The best order of 6 unequal ions in a linear harmonic trap

6 classical particles move on the x axis: 2 of kind A (charge q = 1, trap energy 0.5x²), 3 of kind B (charge q = 1, trap energy x²) and 1 of kind C (charge q = 1, trap energy 2x²). A pair at distance r adds qq′/r. Find the order in the ground state, and enclose its energy E₀.

Bounds, including the cost of other orders, are rounded outwards (lower ones down, upper ones up), and the closest rival's energy down and its slack up. Percentages come from the printed bounds.

Clusters first. Write each trap energy as kx²/2. The k total 12, so Lagrange's identity bounds the trap energy below by Σ_pairs kk′r²/24, and each pair can be minimized alone.
pair | number | energy | best r | minimum
AA | 1 | (1/24)r² + 1/r | 2.289 | 0.6552
AB | 6 | (1/12)r² + 1/r | 1.817 | 0.8255
AC | 2 | (1/6)r² + 1/r | 1.442 | 1.0400
BB | 3 | (1/6)r² + 1/r | 1.442 | 1.0400
BC | 3 | (1/3)r² + 1/r | 1.145 | 1.3104
So E₀ ≥ 14.73. The sum of a triple's three such pair energies has the minimum (certified as below) ABA 2.414 (×3), ACA 2.763 (×1), ABB 2.899 (×6), ACB 3.256 (×6), BBB 3.481 (×1), BCB 3.832 (×3). Each pair lies in 4 triples, and dividing the total by 4 gives E₀ ≥ 15.47. The 15 clusters of 4, divided by 6, give 16.45. The 6 clusters of 5, divided by 4, give 17.07.

In a fixed order each pair energy is convex in x′ − x, so it lies above its tangent at trial positions, a constant force qq′/r². The particles then decouple. With G the net force on one from the others, minimizing kx²/2 − Gx gives E ≥ E_trial − Σ (kx − G)²/(2k) for that whole order. Take ABBCBA at −1.96, −1.03, −0.37, 0.25, 0.94, 1.89. For each later particle, a row gives the distance, the pair energy and the force on that particle.
A₁ | 0.93, 1.07527, 1.1562 | 1.59, 0.62893, 0.3956 | 2.21, 0.45249, 0.2047 | 2.9, 0.34483, 0.1189 | 3.85, 0.25974, 0.0675
B₂ | 0.66, 1.51515, 2.2957 | 1.28, 0.78125, 0.6104 | 1.97, 0.50761, 0.2577 | 2.92, 0.34247, 0.1173
B₃ | 0.62, 1.6129, 2.6015 | 1.31, 0.76336, 0.5827 | 2.26, 0.44248, 0.1958
C₄ | 0.69, 1.44928, 2.1004 | 1.64, 0.60976, 0.3718
B₅ | 0.95, 1.05263, 1.108
particle | G | kx | slack
A₁ | −1.9429 | −1.96 | 0.000146
B₂ | −2.1249 | −2.06 | 0.00105
B₃ | −0.6887 | −0.74 | 0.000658
C₄ | 0.9444 | 1 | 0.000386
B₅ | 1.9517 | 1.88 | 0.00129
A₆ | 1.8604 | 1.89 | 0.000438
The rows' pair energies sum to 2.76126 + 3.14648 + 2.81874 + 2.05904 + 1.05263, and the trap adds 5.91325. The minimum for ABBCBA is therefore in [17.7474, 17.7514].

trial for ABBCBA | lower | upper | gap/E₀
equal spacing 0.8 from −2, matched to the equilibrium | 16.2 | 18.3 | 12%
equilibrium rounded to 0.1 | 17.48 | 17.80 | 1.8%
equilibrium rounded to 0.01 | 17.7474 | 17.7514 | 0.023%
equilibrium rounded to 0.001 | 17.7509425 | 17.7509459 | 1.9×10⁻⁵%
Measured from the final upper bound, the cluster bounds leave 17%, 13%, 7.3% and 3.8%.

The closest rival, ABBBCA, taken at −2, −1.1, −0.4, 0.2, 0.8, 1.8, has the unbalanced forces −0.029, 0.406, −0.447, 0.008, −0.323, −0.015, so it can't go below its energy less its slack, 18.436 − 0.105 = 18.331. Certifying all 30 orders (up to reflection) at their equilibria, in interval arithmetic, took 0.04 s. The table has the lowest 14 and the highest two.
rank | order | spacings | E, at least
1 | ABBCBA | 0.92, 0.67, 0.62, 0.70, 0.94 | 17.7509447
2 | ABBBCA | 0.92, 0.65, 0.61, 0.59, 1.01 | 18.417
3 | AABCBB | 0.85, 0.75, 0.64, 0.65, 0.72 | 18.420
4 | AACBBB | 0.87, 0.78, 0.60, 0.63, 0.71 | 18.648
5 | ABBCAB | 0.92, 0.66, 0.61, 0.69, 0.68 | 18.79
6 | AABBCB | 0.84, 0.74, 0.62, 0.59, 0.77 | 18.82
7 | ABCBAB | 0.94, 0.69, 0.61, 0.66, 0.66 | 18.83
8 | ABACBB | 0.91, 0.64, 0.63, 0.64, 0.72 | 19.02
9 | ABCABB | 0.93, 0.69, 0.60, 0.60, 0.70 | 19.22
10 | ABABCB | 0.90, 0.62, 0.61, 0.58, 0.77 | 19.47
11 | ACBBAB | 1.01, 0.58, 0.60, 0.66, 0.66 | 19.53
12 | ABBACB | 0.91, 0.64, 0.59, 0.57, 0.76 | 19.63
13 | BABCAB | 0.66, 0.66, 0.61, 0.69, 0.68 | 19.89
14 | ACBABB | 1.01, 0.58, 0.59, 0.59, 0.69 | 19.96
29 | BBBAAC | 0.68, 0.59, 0.57, 0.57, 0.53 | 22.35
30 | BBAABC | 0.67, 0.57, 0.57, 0.56, 0.55 | 22.50
The first equilibrium's energy is at most 17.7509448. So 17.7509447 ≤ E₀ ≤ 17.7509448, and the ground state is ABBCBA. Any inequivalent order costs at least 0.66 more, about 3.7% of E₀.